A random-field ferromagnet on the simple cubic lattice, repeating every 27 sites

The infinite simple cubic lattice consists of the integer points (x, y, z), with metric R² = x² + y² + z². Spins σ = ±1 have H = −Σ J σσ′ − Σ η σ, with bonds on the pairs at R² = 1. The couplings have periods (3,0,0), (0,3,0) and (0,0,3). A cell's sites are a (0,0,0), b (1,0,0), c (2,0,0), d (0,1,0), e (1,1,0), f (2,1,0), g (0,2,0), h (1,2,0), i (2,2,0), j (0,0,1), k (1,0,1), l (2,0,1), m (0,1,1), n (1,1,1), o (2,1,1), p (0,2,1), q (1,2,1), r (2,2,1), s (0,0,2), t (1,0,2), u (2,0,2), v (0,1,2), w (1,1,2), x (2,1,2), y (0,2,2), z (1,2,2), A (2,2,2). Two letters name a bond, which may cross into the next cell. Unless listed, J = 1 and η = 0.

Sample 1: η = −1 on w, y; η = 1 on a, i, t; η = −3 on b; η = −4 on e, m, o, x; η = 4 on j, k; η = −5 on n, A; η = 5 on d; η = −6 on f, u; η = 6 on h, p, z.
Sample 2: η = −1 on u; η = 1 on c, m; η = −2 on e, n; η = −4 on y; η = 4 on d, p, x; η = −5 on l; η = 5 on o; η = −6 on b; η = 6 on r.
Sample 3: η = −1 on j, s; η = 1 on m, w; η = 2 on d; η = 3 on y; η = −4 on l, p; η = 4 on t; η = 6 on k.
Sample 4: η = −1 on b, m, r; η = 1 on a, d, k, n, t, v; η = −2 on e, h, o, A; η = 2 on x; η = −3 on c, q, u; η = 3 on i; η = −5 on s; η = 5 on z; η = 6 on g, j, y.

Bound each sample's ground-state energy per cell, E₀, over all configurations of the infinite lattice.

Per cell, E = −S + 2W, where S is the sum of the strengths |J| and |η|, and W is that sum over the broken (positive) terms. A path of bonds between opposite fields, written [a…b], must break a bond or an end's field. If such paths are weighted so that those through each term add to at most its strength, their total weight is at most W. Those tried here repeat no letter and have at most 6 terms.

Sample 1 has S = 158. Its shortest candidates have 3 terms ([ab], [bh], [bk], [bt], [de], [df], [dm], [eh], [fi], [iA], [jm], [kn], [mp], [py], [tu], [tw], [wz], [yz], [zA]), and the best weights give W ≥ 15. Breaking ab, bh, bk, de, df, dm, eh, jm, kn, mp, zA, i, t, w, y in every cell (a single letter is a field) would pay for these, but gives [asu] no break. Allowing up to 4, 5 terms (128, 684 candidates) gives 26, 30.
The certificate puts weight 1 on [bh], [dm], [de], [df], [eh], [jm], [kn], [mp], [tu], [yz], [zA], [acf], [btz], [baj], [dvm], [ewz], [ebk], [fih], [icu], [jlo], [klu], [nqp], [orp], [dasu], [hgiA], [jsvx], [ktwx], [pyvw], [pgyA], [zqrA]. So E₀ ≥ −158 + 2·30 = −98.
Setting σ = +1 only on h, j, k, p, q, z breaks aj, bh, bk, eh, gh, gp, hi, jl, jm, js, kl, kn, kt, mp, nq, pr, py, qr, tz, wz, yz, zA, a, d, i, t, so W = 30 and E₀ = −98. The shortest paths proved 50% of W.

Sample 2 has S = 126. Its shortest candidates have 3 terms ([bc], [cl], [cu], [de], [lo], [lr], [mn], [no], [py], [ux]), and the best weights give W ≥ 8. Breaking de, lo, lr, mn, no, py, ux, c in every cell would pay for these, but gives [bad] no break. Allowing up to 4, 5 terms (56, 288 candidates) gives 16, 20.
The certificate puts weight 1 on [cl], [de], [lo], [lr], [mn], [no], [py], [bad], [dvy], [lux], [ljp], [pgy], [rAy], [uAx], [bkqr], [btwx], [befx], [bhgd], [bcir], [ehqp]. So E₀ ≥ −126 + 2·20 = −86.
Setting σ = +1 on the whole cell breaks b, e, l, n, u, y, so W = 20 and E₀ = −86. The shortest paths proved 40% of W.

Sample 3 has S = 108. Its shortest candidates have 3 terms ([jk], [jm], [kl], [mp], [py], [st], [sy]), and the best weights give W ≥ 5. Breaking kl, py, j, m, s in every cell would pay for these, but gives [dmp] no break. Allowing up to 4 terms (36 candidates) gives 10.
The certificate puts weight 1 on [kl], [py], [sy], [dmp], [daj], [kqp], [kjl], [lut], [lom], [pgy]. So E₀ ≥ −108 + 2·10 = −88.
Setting σ = +1 on the whole cell breaks j, l, p, s, so W = 10 and E₀ = −88. The shortest paths proved 50% of W.

Sample 4 has S = 140. Its shortest candidates have 3 terms ([ab], [ac], [as], [bk], [bt], [ci], [de], [dm], [en], [gh], [hi], [hz], [iA], [ir], [jm], [js], [kq], [mn], [mv], [no], [nq], [ox], [qz], [st], [sv], [sy], [tu], [ux], [xA], [yA], [zA]), and the best weights give W ≥ 18. Breaking ci, ir, js, qz, sv, sy, a, d, h, k, m, n, t, x, A in every cell would pay for these, but gives [bkj] no break. Allowing up to 4 terms (188 candidates) gives 25.
The certificate puts weight 1 on [as], [ci], [de], [gh], [hz], [ir], [js], [jm], [kq], [no], [ox], [qz], [sv], [sy], [tu], [ux], [yA], [zA], [baj], [clj], [cag], [ewz], [iAu], [jpq], [stz]. So E₀ ≥ −140 + 2·25 = −90.
Setting σ = +1 on the whole cell breaks b, c, e, h, m, o, q, r, s, u, A, so W = 25 and E₀ = −90. The shortest paths proved 72% of W.

All this took 0.2 s, with the cell's paths already listed.